Quantum bond vibrations in a C₁₈H₁₂ skeleton with two four-membered rings, one five-membered ring and one seven-membered ring

In a Su–Schrieffer–Heeger model without Coulomb terms, 18 π electrons in all, each of spin ½, move on 18 carbon atoms, bonded along 1–2–3–4–5–6–7–8–9–10–11–12–13–3, 2–14–15–16–17–18–14, 4–9, 5–8. The one-electron matrix h has −t on each of the 21 bonds, and each t is the coordinate of its own untruncated oscillator, with the potential (t − 1)²/κ and the quantum ω. In units of an unstrained bond's hopping, κ = 0.6 and ω = 0.05. Enclose the ground energy E, counted from the free oscillators' zero-point energy.

Bounds are rounded outwards (lower ones down, upper ones up), and both terms of a bond's energy are rounded so as to lower it. The tables' gaps come from the printed numbers.

At t = 1, det(x + h) = x(x² + x − 1)(x¹⁵ − x¹⁴ − 19x¹³ + 18x¹² + 138x¹¹ − 122x¹⁰ − 488x⁹ + 394x⁸ + 886x⁷ − 630x⁶ − 801x⁵ + 469x⁴ + 326x³ − 143x² − 43x + 16). The occupied Hückel levels are −2.607, −2.230, −1.851, −1.574, −1.179, −1.038, −0.618, −0.438, −0.329, which before rounding give −23.729. A Lewis structure that doubles 2–14, 3–13, 5–8, 6–7, 9–10, 11–12, 15–16, 17–18, at t = 1.6, gives E ≤ −8·2.6 = −20.8.

At any geometry the electrons' energy is at least −tr|X|, with X = h − μ, and tr|X| ≤ tr(A + XA⁻¹X)/2 for every matrix A > 0. That is quadratic in the t's, so H lies above a set of softened harmonic oscillators. For μ = 0 and a diagonal A, each atom adds −A/2. A bond gains −ct², with c the mean of 1/A on its two atoms, and its ground energy is −c/(1 − κc) + (ω/2)(√(1 − κc) − 1).
A = 2.1, as in McClelland's bound, gives E ≥ −18·1.05 − 21(0.6667 + 0.0039) = −32.9826. Better, take A = 1.5 on the one atom with one bond, 2 on the ten atoms with two bonds and 2.4 on the seven atoms with three bonds:
one bond of type 1–3: c = 13/24, 1 − κc = 27/40, energy −0.8025 − 0.0045
seven bonds of type 2–2: c = 1/2, 1 − κc = 7/10, energy −0.7143 − 0.0041
six bonds of type 2–3: c = 11/24, 1 − κc = 29/40, energy −0.6322 − 0.0038
seven bonds of type 3–3: c = 5/12, 1 − κc = 3/4, energy −0.5556 − 0.0034
So E ≥ −(1·1.5 + 10·2 + 7·2.4)/2 − 1·0.807 − 7·0.7184 − 6·0.636 − 7·0.559 = −32.7148.

From above, relaxing the bonds to t = 1 + κp, with p the bond order, moves the levels to −3.38, −2.98, −2.51, −2.16, −1.58, −1.43, −0.87, −0.75, −0.63, at an elastic cost of 4.463. From the unrounded levels, that determinant gives E ≤ −28.144, and mixing in states with one phonon and one electron–hole pair gives E ≤ −28.177 (30 ms). The unrounded levels' HOMO–LUMO gap goes from 0.329 to 0.793. The tables give upper minus lower bound relative to the upper bound's gain over Hückel, here 4.448. The choice A = |X|, with μ at the Fermi level, makes the inequality exact at one geometry. At the relaxed one its diagonal is 1.29, 2.15, 2.01, 2.01, 1.87, 1.66, 1.66, 1.86, 2.04, 1.74, 1.81, 1.78, 1.77, 2.01, 1.71, 1.76, 1.76, 1.71. The first two rows are worked above, and each later bound is a separate certificate with a full matrix A.
A | E ≥ | gap
a number | −32.9826 | 108%
by number of bonds | −32.7148 | 102%
|X| with every t ≈ 1.34 | no bound: the oscillators are unstable | undefined
|X| at the relaxed geometry | −28.315 | 3.1%
optimized (70 ms) | −28.309 | 3.0%

At the relaxed geometry the comparison potential touches the true one and is convex, so for classical nuclei that geometry is the global minimum (to 10⁻⁶ in energy). The optimized A leaves frequencies of 0.34 to 0.87 times ω. Against the determinant it loses 0.165, 2.0% of that in the potential's minimum and 98.0% in zero-point energy, while the phonon admixture gains 0.033. Uncertified:
bonds | Hückel p | relaxed t | mean t in the lower bound
1–2 | 0.80 | 1.51 | 1.50
2–3 | 0.42 | 1.22 | 1.23
2–14 | 0.39 | 1.21 | 1.21
3–4 | 0.50 | 1.31 | 1.31
3–13 | 0.60 | 1.37 | 1.36
4–5 | 0.61 | 1.35 | 1.35
4–9 | 0.38 | 1.26 | 1.26
5–6 | 0.73 | 1.47 | 1.45
5–8 | 0.03 | 0.96 | 0.98
6–7 | 0.41 | 1.24 | 1.25
7–8 | 0.74 | 1.47 | 1.45
8–9 | 0.60 | 1.34 | 1.34
9–10 | 0.55 | 1.33 | 1.32
10–11 | 0.68 | 1.42 | 1.41
11–12 | 0.60 | 1.36 | 1.36
12–13 | 0.66 | 1.40 | 1.40
14–15, 14–18 | 0.59 | 1.36 | 1.36
15–16, 17–18 | 0.67 | 1.40 | 1.40
16–17 | 0.63 | 1.38 | 1.37

one change | range of relaxed t | E ≥, relaxed A | E ≥, optimized A | E ≤ | gap
ω = 0.03 | as above | −28.247 | −28.245 | −28.164 | 1.8%
ω = 0.3 | as above | −29.163 | −29.056 | −28.316 | 16%
ω = 0.5 | as above | −29.842 | −29.597 | −28.406 | 25%
ω = 1 | as above | −31.538 | −30.818 | −28.583 | 46%
κ = 0.1 | 1.00 to 1.08 | −24.495 | −24.495 | −24.465 | 4.1%
κ = 0.2 | 1.00 to 1.16 | −25.259 | −25.257 | −25.203 | 3.7%
κ = 0.3 | 0.99 to 1.25 | −26.022 | −26.020 | −25.944 | 3.4%
κ = 1.2 | 0.86 to 2.06 | unstable | −32.940 | −32.693 | 2.8%
κ = 1.5 | 0.79 to 2.35 | unstable | −35.311 | −34.973 | 3.0%